Three-index conditions on a few orbitals: HMgPH, (5e, 6o)

The model geometry is planar Cs, with these bond lengths in Å: Mg–P 2.48; Mg–H1 1.70; P–H2 1.41. Angles: P–Mg–H1 180°, H2–P–Mg 92°. H is the Coulomb Hamiltonian of 5 electrons in the 6 natural orbitals of a ²A″ CASSCF/cc-pVDZ solution, with 12 inner orbitals (10 a′, 2 a″) kept full. This finite model is defined by its integrals in double precision, and its lower bounds say nothing about the continuum.

Orbitals (Cs labels; main atomic weights; outer means beyond the valence shells):
1 (a′): on P; P 3p 51%, P 3s 43%
2 (a′): σ(Mg–H1); H1 1s 72%, Mg 3s 19%
3 (a″): P 3pπ
4 (a′): σ*(Mg–H1); Mg 3s 42%, H1 1s 27%
5 (a″): outer P d
6 (a′): outer

The determinant Φ with occupations |221000⟩ and unpaired spins up lies at −541.4799 hartree. E is H's lowest doublet eigenvalue, in millihartree (mEh) from there, and −E will be called the correlation energy. On which orbitals must T1 and T2′ be imposed to mend the DQG lower bound?

Energy bounds are rounded outwards (lower ones down, upper ones up). The gaps and percentages that follow come from the printed numbers.

⟨H⟩ is linear in the one- and two-electron density matrices (the moments), so its minimum under conditions that every state obeys is a lower bound, here certified in interval arithmetic. The minimizing moments are called the optimum. With annihilators a, occupations n = a†a and their total N, ⟨B†B⟩ ≥ 0 for any linear combination B of monomials aa (D), a†a† (Q) or a†a (G). For aaa (T1) or a†aa (T2), the three-electron terms cancel in ⟨B†B + BB†⟩ ≥ 0. T2′ is ⟨B†B + CC†⟩ ≥ 0, where C is of type a†aa and B adds single annihilators to it. With S_z = S = 1/2, the sum rules are ⟨X(N↑ − 3)⟩ = ⟨X(N↓ − 2)⟩ = ⟨XS₊⟩ = 0 for X = 1 or a†a.

Full CI (102 ²A″ functions) gives a state Ψ with the leading weights |221000⟩ 0.974, |201200⟩ 0.015, |022010⟩ 0.0039, |201002⟩ 0.0034, |021020⟩ 0.0028 and occupations 1.986, 1.963, 1.004, 0.031, 0.010, 0.007. Ψ proves E ≤ −28.1992 and is numerically exact, so a lower bound's gap to that is its own slack. DQG gives E ≥ −28.450 in 0.2 s, a gap of 0.2508 mEh, or 0.89% of the correlation energy.

Restricted to k orbitals, T1 and T2′ are matrices with one row for each operator, or C(2k,3) + 2k C(2k,2) + 2k rows. The DQG optimum, with (uncertified) occupations 1.986, 1.962, 1.004, 0.031, 0.010, 0.007, violates them by over 10⁻⁵ on 7 of the 15 pairs, 20 of the 20 triples and 15 of the 15 quadruples of orbitals. An eigenvalue is the least value of a condition's mean square over B with coefficients of norm 1. Each line below adds the conditions on one of the most violated sets to DQG, or on all sets of a size at once, as separate matrices.
orbitals | rows | lowest eigenvalue | E ≥ | DQG gap closed
{1,2} | 32 | −0.00043 | −28.449 | 0.4%
{1,4} | 32 | −0.00025 | −28.449 | 0.4%
{1,2,4} | 116 | −0.00045 | −28.432 | 7.2%
{1,2,5} | 116 | −0.00044 | −28.447 | 1.2%
{1,2,6} | 116 | −0.00044 | −28.446 | 1.6%
{1,3,4,5} | 288 | −0.00082 | −28.3408 | 44%
{1,2,4,6} | 288 | −0.00071 | −28.3236 | 50%
{1,2,3,5} | 288 | −0.00070 | −28.3776 | 29%
{1,2,3,4} | 288 | −0.00056 | −28.3724 | 31%
all pairs | 480 | – | −28.440 | 4.0%
all triples | 2320 | – | −28.3583 | 37%
all quadruples | 4320 | – | −28.2573 | 77%

Now grow the best of those quadruples, 1 [on P], 2 [σ(Mg–H1)], 4 [σ*(Mg–H1)] and 6 [outer], by adding each time the orbital that exposes the lowest eigenvalue. The DQG optimum violates T1 on the set. Take B₁ = a₆↑a₄↓a₄↑ and B₂ = a₆↑a₂↓a₂↑ (braces are anticommutators).
rounded mean of | Ψ | DQG
{B₁†, B₁} = n₄↑n₄↓n₆↑ + (1−n₄↑)(1−n₄↓)(1−n₆↑) = 1 − n₄↑ − n₄↓ − n₆↑ + n₄↑n₄↓ + n₄↑n₆↑ + n₄↓n₆↑ | 0.98116 | 0.98125
{B₂†, B₂} = n₂↑n₂↓n₆↑ + (1−n₂↑)(1−n₂↓)(1−n₆↑) | 0.01515 | 0.01498
{B₁†, B₂} = [n₆↑ + (1−n₆↑)]a†₄↑a†₄↓a₂↓a₂↑ = a†₄↑a†₄↓a₂↓a₂↑ | −0.12187 | −0.12210
In the last column the cross term's size exceeds the Cauchy–Schwarz limit √(0.98125×0.01498) = 0.12124. For B = B₁ + 8B₂, ⟨B†B + BB†⟩ = 0.98125 + 64×0.01498 − 16×0.12210 = −0.01363, against 0.00084 in Ψ.
The DQG optimum violates T2′ on the set. For B = a†₁↑a₂↓a₁↓, {B†, B} = (1−n₁↑)n₁↓n₂↓ + n₁↑(1−n₁↓)(1−n₂↓) = n₁↑ − n₁↑n₁↓ − n₁↑n₂↓ + n₁↓n₂↓ has the mean 0.0001 in Ψ, but −0.0004 in that optimum. With 288 rows on {1,2,4,6} (0.4 s), E ≥ −28.3236: 50% of the DQG gap is closed.

Adding orbital 3 or 5 would expose an eigenvalue of −0.00029 or −0.00019, so 3 [P 3pπ] is next. The previous optimum violates T1 on the enlarged set. Take B₁ = a₃↑a₂↓a₂↑ and B₂ = a₄↓a₄↑a₃↑.
rounded mean of | Ψ | optimum
{B₁†, B₁} = n₂↑n₂↓n₃↑ + (1−n₂↑)(1−n₂↓)(1−n₃↑) = 1 − n₂↑ − n₂↓ − n₃↑ + n₂↑n₂↓ + n₂↑n₃↑ + n₂↓n₃↑ | 0.98100 | 0.98114
{B₂†, B₂} = n₃↑n₄↑n₄↓ + (1−n₃↑)(1−n₄↑)(1−n₄↓) | 0.01520 | 0.01508
{B₁†, B₂} = [n₃↑ + (1−n₃↑)]a†₂↑a†₂↓a₄↓a₄↑ = a†₂↑a†₂↓a₄↓a₄↑ | −0.12187 | −0.12193
In the last column the cross term's size exceeds the Cauchy–Schwarz limit √(0.98114×0.01508) = 0.12164. For B = B₁ + 8B₂, ⟨B†B + BB†⟩ = 0.98114 + 64×0.01508 − 16×0.12193 = −0.00462, against 0.00388 in Ψ.
The previous optimum violates T2′ on the enlarged set. Take B₁ = a†₄↑a₃↑a₂↑ and B₂ = a†₂↓a₄↓a₃↑.
rounded mean of | Ψ | optimum
{B₁†, B₁} = n₂↑n₃↑(1−n₄↑) + (1−n₂↑)(1−n₃↑)n₄↑ = n₄↑ + n₂↑n₃↑ − n₂↑n₄↑ − n₃↑n₄↑ | 0.98108 | 0.98121
{B₂†, B₂} = (1−n₂↓)n₃↑n₄↓ + n₂↓(1−n₃↑)(1−n₄↓) | 0.01525 | 0.01507
{B₁†, B₂} = −[n₃↑ + (1−n₃↑)]a†₂↑a†₂↓a₄↓a₄↑ = −a†₂↑a†₂↓a₄↓a₄↑ | 0.12187 | 0.12193
In the last column the cross term's size exceeds the Cauchy–Schwarz limit √(0.98121×0.01507) = 0.12160. For B = B₁ − 8B₂, ⟨B†B + BB†⟩ = 0.98121 + 64×0.01507 − 16×0.12193 = −0.00519, against 0.00716 in Ψ. With 580 rows on {1,2,3,4,6} (0.7 s), E ≥ −28.2527: 79% of the DQG gap is closed.

Orbital 5 [outer P d] comes last. The previous optimum violates T1 on the enlarged set. Take B₁ = a₅↓a₄↑a₁↑, B₂ = a₄↑a₃↓a₁↑ and B₃ = a₅↑a₁↓a₁↑.
rounded mean of | Ψ | optimum
{B₁†, B₁} = n₁↑n₄↑n₅↓ + (1−n₁↑)(1−n₄↑)(1−n₅↓) = 1 − n₁↑ − n₄↑ − n₅↓ + n₁↑n₄↑ + n₁↑n₅↓ + n₄↑n₅↓ | 0.003910 | 0.003893
{B₂†, B₂} = n₁↑n₃↓n₄↑ + (1−n₁↑)(1−n₃↓)(1−n₄↑) | 0.002896 | 0.002863
{B₃†, B₃} = n₁↑n₁↓n₅↑ + (1−n₁↑)(1−n₁↓)(1−n₅↑) | 0.000028 | 0.000029
{B₁†, B₂} = −[n₁↑n₄↑ − (1−n₁↑)(1−n₄↑)]a†₅↓a₃↓ = (1 − n₁↑ − n₄↑)a†₅↓a₃↓ | −0.003349 | −0.003308
{B₁†, B₃} = [n₁↑ + (1−n₁↑)]a†₄↑a†₅↓a₅↑a₁↓ = a†₄↑a†₅↓a₅↑a₁↓ | 0.000008 | −0.000042
{B₂†, B₃} = [n₁↑ + (1−n₁↑)]a†₃↓a†₄↑a₅↑a₁↓ = a†₃↓a†₄↑a₅↑a₁↓ | 0.000001 | −0.000074
For B = 2B₁ + 2B₂ + 3B₃, the last column gives ⟨B†B + BB†⟩ = 4×0.003893 + 4×0.002863 + 9×0.000029 − 8×0.003308 − 12×0.000042 − 12×0.000074 = −0.000571, against 0.000792 in Ψ.
The previous optimum violates T2′ on the enlarged set. Take B₁ = a†₅↑a₅↓a₄↓, B₂ = a†₅↑a₄↓a₃↓ and B₃ = a†₄↑a₄↓a₁↓.
rounded mean of | Ψ | optimum
{B₁†, B₁} = n₄↓(1−n₅↑)n₅↓ + (1−n₄↓)n₅↑(1−n₅↓) = n₅↑ − n₄↓n₅↑ + n₄↓n₅↓ − n₅↑n₅↓ | 0.004030 | 0.004032
{B₂†, B₂} = n₃↓n₄↓(1−n₅↑) + (1−n₃↓)(1−n₄↓)n₅↑ | 0.002992 | 0.002939
{B₃†, B₃} = n₁↓(1−n₄↑)n₄↓ + (1−n₁↓)n₄↑(1−n₄↓) | 0.000007 | 0.000022
{B₁†, B₂} = −[n₄↓(1−n₅↑) − (1−n₄↓)n₅↑]a†₅↓a₃↓ = −(n₄↓ − n₅↑)a†₅↓a₃↓ | −0.003390 | −0.003360
{B₁†, B₃} = −[n₄↓ + (1−n₄↓)]a†₄↑a†₅↓a₅↑a₁↓ = −a†₄↑a†₅↓a₅↑a₁↓ | −0.000008 | 0.000042
{B₂†, B₃} = −[n₄↓ + (1−n₄↓)]a†₃↓a†₄↑a₅↑a₁↓ = −a†₃↓a†₄↑a₅↑a₁↓ | −0.000001 | 0.000074
For B = 3B₁ + 4B₂ − 7B₃, the last column gives ⟨B†B + BB†⟩ = 9×0.004032 + 16×0.002939 + 49×0.000022 − 24×0.003360 − 42×0.000042 − 56×0.000074 = −0.002158, against 0.003517 in Ψ. With 1,024 rows on {1,2,3,4,5,6} (2.1 s), E ≥ −28.1997: 99.8% of the DQG gap is closed, and 0.0005 mEh (0.0018% of the correlation energy) is left.

Leaving one orbital out loses part of the full gain, from DQG to T1 and T2′ on all orbitals:
orbital | occupation in Ψ | E ≥ | share of the full gain lost
1 [on P] | 1.986 | −28.3600 | 64%
2 [σ(Mg–H1)] | 1.963 | −28.3239 | 50%
3 [P 3pπ] | 1.004 | −28.2685 | 27%
4 [σ*(Mg–H1)] | 0.031 | −28.3397 | 56%
5 [outer P d] | 0.010 | −28.2527 | 21%
6 [outer] | 0.007 | −28.2497 | 20%

So 4 of the 6 orbitals, with 28% of the rows, bring 50% of what all 6 gain.